TM gap above band 3 of a rectangular photonic crystal of square rods, with plane group pm

Light in the plane of an infinite crystal obeys −∇²E = (2πν)² εE, for the field perpendicular to the plane, where ν is 1 over the vacuum wavelength. The cell is spanned by perpendicular vectors of lengths 1 and 1.25. With centres in fractional coordinates, ε = 12 in squares of side 0.16 (parallel to the axes) centred at (1/4, 1/4) and (3/4, 1/4); ε = 12 in a square of side 0.24 (parallel to the axes) centred at (0, 0.85); and ε = 1 elsewhere. Bound max ν₃(k) and min ν₄(k) over the Brillouin zone.

Bounds, including that on |k|, are rounded outwards (lower ones down, upper ones up). So are the percentages that bound gap/midgap, which come from the printed bounds on ν.

Wave vectors are listed in the reciprocal basis, so exp(2πi G·r) is periodic for integers G = (h, j), and |G|² = h² + 0.64j². The squares fill f = 2×0.16²/1.25 ≈ 0.04096 and 0.24²/1.25 ≈ 0.04608 of the cell. So ε has mean 1.957 and Fourier coefficients 11 × Σ f F S, where F is the product of sin x/x at x = π × side × each Cartesian component of G, and S is the mean of exp(−2πi G·r) over the centres. These are the first few, with each entry calculated from unrounded values:

G | G² | F | S | coefficient
(0, 1) | 0.64 | 0.973, 0.940 | −i, 0.588 + 0.809i | 0.280 − 0.053i
(1, 0) | 1 | 0.958, 0.908 | 0, 1 | 0.460
(1, 1) | 1.64 | 0.933, 0.854 | 0, 0.588 + 0.809i | 0.254 + 0.350i
(0, 2) | 2.56 | 0.896, 0.774 | −1, −0.309 + 0.951i | −0.525 + 0.373i
(1, 2) | 3.56 | 0.858, 0.703 | 0, −0.309 + 0.951i | −0.110 + 0.339i
(2, 0) | 4 | 0.840, 0.662 | −1, 1 | −0.043
(2, 1) | 4.64 | 0.817, 0.622 | i, 0.588 + 0.809i | 0.185 + 0.624i

Write [g] for a function's matrix in the kept plane waves. Ritz's method, with [ε], gives upper bounds. By Cauchy–Schwarz, multiplication by a positive g is at least the operator that is [1/g]⁻¹ on those waves and 0 on the rest. Apply that to g = c − ε, with a constant c > 12. The omitted waves then decouple and see ε = c. So replacing [ε] by c − [1/g]⁻¹ gives lower bounds, so long as each omitted wave has |k + G|² ≥ cν².

Symmetry and time reversal leave 1/4 of the zone, a quadrilateral with corners Γ = (0, 0), Y = (0, 1/2), X = (1/2, 0) and S = (1/2, 1/2). There |k| ≤ 0.6404, so c = (least omitted |G| − 0.6404)²/0.72², rounded down, serves up to ν = 0.72. Where a coarse search puts the edges:

waves | next G² | c | ν₃ at Y | ν₄ at S | time
15 | 4 | 3.56 | ≤ 0.592, no lower bound | ≤ 0.610, no lower bound | 5 ms
47 | 11.56 | 14.6 | [0.476, 0.565] | [0.541, 0.601] | 15 ms
133 | 35.24 | 54.1 | [0.5451, 0.5524] | [0.5914, 0.5950] | 0.1 s
353 | 89.96 | 150 | [0.5500, 0.5518] | [0.59384, 0.59453] | 1.1 s

With 353 waves, the symmetry points and corners have:

k | vacuum ν² | ν₃ | ν₄
Γ | 0, 16/25 (×2), 1 (×2) | [0.547, 0.550] | [0.658, 0.660]
Y | 4/25 (×2), 29/25 (×4) | [0.550, 0.552] | [0.663, 0.664]
X | 1/4 (×2), 0.89 (×4) | [0.472, 0.474] | [0.660, 0.662]
S | 0.41 (×4) | [0.427, 0.429] | [0.593, 0.595]

The quadratic form is convex in k. So on a triangle, the top Ritz value in the centre's three lowest states is greatest at a corner, and bounds ν₃ from above. Five triangles give ν₃ ≤ 0.5848, as the worst cell keeps the better bound that the same test gave on a larger cell, from which it was cut:

corners | its ν there | bound kept from a larger cell
Γ, Y, (1/4, 1/4) | 0.5627, 0.5671, 0.5308 | –
Γ, (1/4, 0), (1/4, 1/4) | 0.5742, 0.5157, 0.5174 | –
(1/4, 0), X, (1/4, 1/4) | 0.5144, 0.4856, 0.5181 | –
(1/4, 1/4), Y, S | 0.5145, 0.5973, 0.4617 | 0.5848 on Γ, Y, S
(1/4, 1/4), X, S | 0.5208, 0.5047, 0.4545 | –

For ν₄, take the lower-bound form, replace it by its tangent in k at the centre, and add a large penalty, of rank three, on its own three lowest states there. The least eigenvalue is then at most ν₄², and concave in k, so it's least at a corner. Five triangles give ν₄ ≥ 0.5426:

corners | its ν there
Γ, Y, (1/4, 1/4) | 0.6155, 0.6241, 0.6310
Γ, X, (1/4, 1/4) | 0.6202, 0.6147, 0.6344
(1/4, 1/4), Y, (1/4, 1/2) | 0.6267, 0.6434, 0.6228
(1/4, 1/4), (1/4, 1/2), S | 0.6303, 0.6194, 0.5564
(1/4, 1/4), X, S | 0.6264, 0.6351, 0.5426

Now bisect the worst cell repeatedly, each half keeping its parent's bound if that is better.

triangles | max ν₃ ≤ | min ν₄ ≥ | gap/midgap ≥ | time
2 + 2 | 0.6241 | 0.4716 | not proved | 0.9 s
5 + 5 | 0.5848 | 0.5426 | not proved | 2.5 s
20 + 20 | 0.5552 | 0.5934 | 6.6% | 9.7 s
80 + 80 | 0.5518 | 0.5938 | 7.3% | 42 s

So 0.5518 < ν < 0.5938 has no TM mode. Conversely ν₃ ≥ 0.5500 at Y and ν₄ ≤ 0.59453 at S, which encloses both edges and limits the ratio to 7.8%. Before rounding, the cutoff's uncertainty in those two levels makes up nearly all of the enclosures' combined width. Those two Ritz states hold 88% and 24% of their electric energy where ε = 12.

TE modes fill this gap: band 2 runs from below 0.378 at Y to above 0.676 at Γ.

With 147 waves and other sizes:

side | max ν₃ | min ν₄
0.13, 0.21 | [0.605, 0.623] | [0.612, 0.616]
0.15, 0.23 | [0.559, 0.574] | [0.598, 0.603]
0.17, 0.25 | [0.521, 0.534] | [0.580, 0.587]
0.19, 0.27 | [0.490, 0.502] | [0.560, 0.567]

Raising ε anywhere lowers every frequency, so 0.574 < ν < 0.58 stays free of TM modes even if each side errs independently by up to 0.01.